A ground-state bootstrap for a spin-½ chain of period two with XIX, XZZ, X and Z terms

Each cell n ∈ ℤ has two spins ½, with Pauli matrices (Xₙ, Yₙ, Zₙ) and (X′ₙ, Y′ₙ, Z′ₙ), and

H = Σₙ [−X′ₙX′ₙ₊₁ − XₙZ′ₙZₙ₊₁ + Xₙ − 0.5 Zₙ].

Without a trial state, bound ⟨Xₙ⟩ and the energy per cell, e, in every translation-invariant ground state.

Bounds are rounded outwards (lower ones down, upper ones up). Widths and percentages come from the printed bounds.

A ground state is stationary and no local operator A can lower its energy, so ⟨[H, A]⟩ = 0 and ⟨A†[H, A]⟩ ≥ 0. For example,

[H, Xₙ] = 2i(−0.5Yₙ − Xₙ₋₁Z′ₙ₋₁Yₙ),
[H, Zₙ] = 2i(−Yₙ + YₙZ′ₙZₙ₊₁),
[H, X′ₙ] = 2i(−XₙY′ₙZₙ₊₁),
[H, Z′ₙ] = 2i(X′ₙ₋₁Y′ₙ + Y′ₙX′ₙ₊₁).

A semidefinite program over locally translation-invariant density matrices on five spins (ordered 1, 1′, 2, …) gives only ⟨Xₙ⟩ ≥ −1. Each line adds one equation, or the real part of one inequality, rescaled and with its strings translated to the origin. It was picked for its gain and brevity, from up to 12 violated ones tried at that step. Its value at the previous optimum and the program's new bound follow. Any last steps that gained almost nothing are left out.
- A = 3X′₁ − iY′₁Z₂: ⟨5X₁ + 2X′₁X′₂ + 11X₁Z′₁Z₂⟩ ≥ 0 (was −5.00), and now ⟨Xₙ⟩ ≥ −0.962.
- A = X′₁Y₂X′₂: ⟨X′₁X₂X′₂ + 2X′₁Z₂X′₂⟩ = 0 (was −0.96), and now ⟨Xₙ⟩ ≥ −0.918.
- A = Y₁: ⟨X₁ + 2Z₁ + 2X₁Z′₁X₂ − 2Z₁Z′₁Z₂⟩ = 0 (was −1.51), and now ⟨Xₙ⟩ ≥ −0.911.
- A = 3X′₁X₂ + iX′₁Y₂: ⟨X₁ − 5Z₁ − X₁Z′₁Z₂⟩ ≤ −3 (was −0.19), and now ⟨Xₙ⟩ ≥ −0.888.

Starting afresh from ⟨Xₙ⟩ ≤ 1:
- A = Y₁X′₁ − 2iZ₁X′₁: ⟨10X₁ − Z₁ − 2X₁Z′₁Z₂⟩ ≤ −8 (was 10.00), and now ⟨Xₙ⟩ ≤ −0.608.
- A = Y₁X₂: ⟨X₁X₂ − Y₁Y₂ + 2Z₁X₂ + 2X₁Z′₁X₂X₃⟩ = 0 (was −0.83), and now ⟨Xₙ⟩ ≤ −0.618.
- A = X₁X′₁ + 2iY₁X′₁ + 2Z₁X′₁: ⟨18X₁ − 9Z₁ + 8X₁Z′₁ + 4X₁Z′₁X₂ − 12X₁Z′₁Z₂ − 4Z₁Z′₁Z₂⟩ ≤ −20 (was −18.86), and now ⟨Xₙ⟩ ≤ −0.630.

Starting afresh from e ≤ 2.277:
- A = Y₁Z′₁ − iZ₁Z′₁: ⟨4X₁ − Z₁ − 4Z′₁Z₂ − 8X′₁X′₂ − 6X₁Z′₁Z₂ − 4X′₁X₂X′₂ − 4X₁X′₁X′₂⟩ ≤ −4 (was 20.39), and now e ≤ 0.729.
- A = Y₁X′₁ − iZ₁X′₁: ⟨4X₁ − Z₁ − 2X₁Z′₁Z₂⟩ ≤ −4 (was 4.57), and now e ≤ 0.001.
- A = Z′₁ − Z′₁X₂: ⟨Z₁ + 8X′₁X′₂ + 2X₁Z′₁Z₂ − 4X′₁X₂X′₂ − 4X′₁X′₂X₃⟩ ≥ 0 (was −16.00), and now e ≤ −0.999.

The state may be averaged over complex conjugation and over the Pauli strings that commute with H, which settles many equations. With the remaining ones that fit the window (for single strings A within it), and the inequalities of all A on k adjacent spins, the bounds are as follows. Widths are those of e, relative to the estimate |e| ≈ 2.2739 from the trial state below.

spins | k | equations | ⟨Xₙ⟩ | e | width / |e| | time
4 | 1 | 4 | −1 to 0.556 | −2.333 to 0.177 | 110% | 0.1 s
5 | 2 | 16 | −0.871 to −0.692 | −2.27508 to −1.501 | 34% | 0.6 s
6 | 3 | 88 | −0.856 to −0.752 | −2.275 to −1.774 | 22% | 13 s

A matrix-product state of bond dimension 16 has ⟨Xₙ⟩ = −0.8556 and proves e ≤ −2.2739. On five spins:

conditions | ⟨Xₙ⟩
equations only | −0.963 to 0.963
equations, k = 1 | −0.963 to 0.411
equations, k = 2 | −0.871 to −0.692
e ≤ −2.2739 only | −0.881 to −0.824
equations, k = 2, e ≤ −2.2739 | −0.8569 to −0.8522

The interval from commutators, of width 0.179, is 3.1 times wider than the one from the trial energy, of width 0.057. On five spins positivity alone gives e ≥ −2.27606, and commutators raise that to −2.27508, closing about 45% of its gap to −2.2739. Without a trial state, the best bounds are −0.856 ≤ ⟨Xₙ⟩ ≤ −0.752 and −2.275 ≤ e ≤ −1.774. They come from the first table's row for six spins. The programs' certificates are not printed.